Rabi model: bounds on ⟨σz⟩

A doublet (σz = ±1, σ₊ = σ₋† = |↑⟩⟨↓|) couples to an untruncated oscillator a. In units of a's quantum,
H = a†a + 0.25σz + 0.8(a + a†)(σ₊ + σ₋).
Enclose ⟨σz⟩ in the lowest of the states that H connects to |0,↓⟩ (no quanta).

Bounds are rounded outwards (lower ones down, upper ones up), and pivots are rounded down. Widths come from the printed numbers.

aσ₊ annihilates |0,↓⟩, and a†σ₊ and a†σ₋ alternately generate |0,↓⟩, |1,↑⟩, |2,↓⟩, |3,↑⟩, |4,↓⟩, …. In this chain d(n) = ⟨n|H|n⟩ and β(n) = ⟨n−1|H|n⟩², counting sites from 0.
|2j,↓⟩: d(2j) = 2j − 0.25, β(2j) = 0.64(2j).
|2j+1,↑⟩: d(2j+1) = (2j+1) + 0.25 = 2j + 1.25, β(2j+1) = 0.64(2j+1).
Thus d = −0.25, 1.25, 1.75, 3.25, 3.75, 5.25, 5.75, 7.25, … and β = 0, 0.64, 1.28, 1.92, 2.56, 3.2, 3.84, 4.48, ….

The lowest state is a trial state for H + εσz, whose lowest level therefore obeys E(ε) ≤ E(0) + ε⟨σz⟩. So E(0) is needed from above, and E(±ε) from below. The state ψ = (100, −61, 36, −15, 6, −2) has Σψ² = 15282 and Σdψ² = −2500 + 4651.25 + 2268 + 731.25 + 135 + 21 = 5306.5, and the links subtract 2(6100√0.64 + 2196√1.28 + 540√1.92 + 90√2.56 + 12√3.2) ≥ 16556.4, so ⟨H⟩ ≤ (5306.5 − 16556.4)/15282 ≤ −0.7361. Its own value of σz, (−10000 + 3721 − 1296 + 225 − 36 + 4)/15282 ≈ −0.483, is no bound.

For ε = 0.05, d(2j) = 2j − 0.3 and d(2j+1) = 2j + 1.3. For any weight q > 0, a link can lower the energy by at most qψ(n)² + (β/q)ψ(n−1)², by a completed square. So H ≥ diag R, with R(n) = d(n) − q(n) − β(n+1)/q(n+1) and q(0) = 0. The weights q(2j) = 0.8(2j) and q(2j+1) = 0.8(2j+1) give
R(2j) = 2j − 0.3 − 0.8(2j) − 0.8 = 0.4j − 1.1,
R(2j+1) = 2j + 1.3 − 0.8(2j+1) − 0.8 = 0.4j − 0.3.
Beyond site 5, R(n) ≥ R(6) = 0.1 ≥ x = −0.7617, so there the pivots of H − x, eliminated inwards by p(n) = d(n) − x − β(n+1)/p(n+1), are at least q(n). From q(6) = 4.8, rounding down:
p(5): 6.0617 − 3.84/4.8 → 5.2617
p(4): 4.4617 − 3.2/5.2617 → 3.8535
p(3): 4.0617 − 2.56/3.8535 → 3.3973
p(2): 2.4617 − 1.92/3.3973 → 1.8965
p(1): 2.0617 − 1.28/1.8965 → 1.3867
p(0): 0.4617 − 0.64/1.3867 → 0.0001
All are positive, so E(0.05) ≥ −0.7617.

For ε = −0.05, d(2j) = 2j − 0.2 and d(2j+1) = 2j + 1.2. The same q gives R(2j) = 0.4j − 1 and R(2j+1) = 0.4j − 0.4. Beyond site 5, R(n) ≥ R(6) = 0.2 ≥ x = −0.7132, and from q(6) = 4.8:
p(5): 5.9132 − 3.84/4.8 → 5.1132
p(4): 4.5132 − 3.2/5.1132 → 3.8873
p(3): 3.9132 − 2.56/3.8873 → 3.2546
p(2): 2.5132 − 1.92/3.2546 → 1.9232
p(1): 1.9132 − 1.28/1.9232 → 1.2476
p(0): 0.5132 − 0.64/1.2476 → 0.0002
So E(−0.05) ≥ −0.7132.

Hence ⟨σz⟩ ≥ (−0.7617 + 0.7361)/0.05 = −0.512 and ⟨σz⟩ ≤ (−0.7361 + 0.7132)/0.05 = −0.458. With more digits in the energies:
last site kept | ε | lower | upper | width/range of σz
2 | ±0.1 | −1.12 | 0.15 | 0.64
2 | ±0.01 | −6.5 | 5.5 | 6.0
2 | ±0.001 | −61 | 60 | 61
5 | ±0.1 | −0.524 | −0.445 | 0.040
5 | ±0.01 | −0.510 | −0.461 | 0.025
5 | ±0.001 | −0.69 | −0.28 | 0.21
10 | ±0.1 | −0.522 | −0.447 | 0.038
10 | ±0.01 | −0.4893 | −0.4819 | 0.0037
10 | ±0.001 | −0.48599 | −0.48524 | 3.8e-4

The curvature −E″(0) ≈ 0.74 adds about 0.74|ε| to the width at small ε, while errors in the energies are divided by |ε|. From the row with last site 10 and ε = ±0.001, −0.48599 ≤ ⟨σz⟩ ≤ −0.48524.